Delsarte–Yudin bounds for 8 pure states on ℂP³ with the flat-topped repulsion exp(−(r/0.8)⁸)

N = 8 pure states of a system with 4 levels act as classical particles. Unit vectors x and y have the distance r = √(1 − |⟨x,y⟩|²). The energy E sums exp(−(r/0.8)⁸) over all 28 pairs, and E₀ is its minimum. Particles may coincide.

Bounds, including those on the energy's second difference in N, are rounded outwards (lower ones down, upper ones up). Gaps and the slack on the trial come from the printed bounds.

Write exp(−(r/0.8)⁸) as f(t), with t = |⟨x,y⟩|². The zonal polynomials of ℂP³ are P₁ = (4t − 1)/3, P₂ = (15t² − 10t + 1)/6, P₃ = (56t³ − 63t² + 18t − 1)/10, P₄ = (210t⁴ − 336t³ + 168t² − 28t + 1)/15, P₅ = (792t⁵ − 1650t⁴ + 1200t³ − 360t² + 40t − 1)/21, … By the addition theorem, each structure factor S_k = 1 + (1/4) Σ_pairs P_k(t) is a sum of squares. For h = Σ c_k P_k,
E = 32 c₀ − 4 h(1) + Σ_pairs (f − h) + 4 Σ_(k≥1) c_k S_k,
so E₀ ≥ 32 c₀ − 4 h(1) if h ≤ f and c₁, c₂, … ≥ 0. Numerically f = 0.241 + 1.10 P₁ + 0.328 P₂ − 1.00 P₃ − 0.00867 P₄ + 0.572 P₅ − 0.145 P₆ + … The negative P₃ term rules out h = f.

Linear programs find h, and interval arithmetic proves h ≤ f. The dual optimum (uncertified) gives a particle w partners at each contact point t, and its first negative S_k shows the least degree worth trying next.
degree | t (w) with w ≥ 0.01 | f(t) | lower bound | next S_k ≤ −0.002 (k ≤ 14) | seconds
1 | 0.143 (7) | 0.04 | 1.1217547 | – | 0.04

The best of 300 descents has, numerically, the same distances around every particle. Its pairs lie at t = 1/7 (×28), where f = 0.04006. Its S_k start 0, 0.86, 1.3, 0.78, 1.1, 1.0. Its verified energy gives 1.1217547 ≤ E₀ ≤ 1.1217548. Relative to the upper bound, the gap is under 0.0001% at degree 1.

A short certificate is exactly
h = 0.1045 + 0.4511 P₁,
with h ≤ f proved on 11 subintervals. It has h(1) = 0.5556 against f(1) = 1, so E₀ ≥ 1.121600. Its slack on the trial is 0.000155. From unrounded values, the S_k supply under 0.1% of that. The table shares out the rest, assigning the trial's pairs to the nearest local minimum of f − h.
t | P₁ | f | h | pairs | share of slack
0.143 | −0.143 | 0.04015 | 0.04014 | 28 | over 99.9%
1 | 1 | 1.00000 | 0.55560 | 0 | 0%

The same h gives E₀ ≥ 0.05225N² − 0.2778N for every N.
N | lower | upper
6 | 0.214 | 0.329
7 | 0.6156 | 0.6381
8 | 1.121600 | 1.1217548
9 | 1.7320 | 1.8101
10 | 2.4470 | 2.5431
With the best bounds for 8, this puts E₀(9) − 2E₀(8) + E₀(7) between 0.10 and 0.21.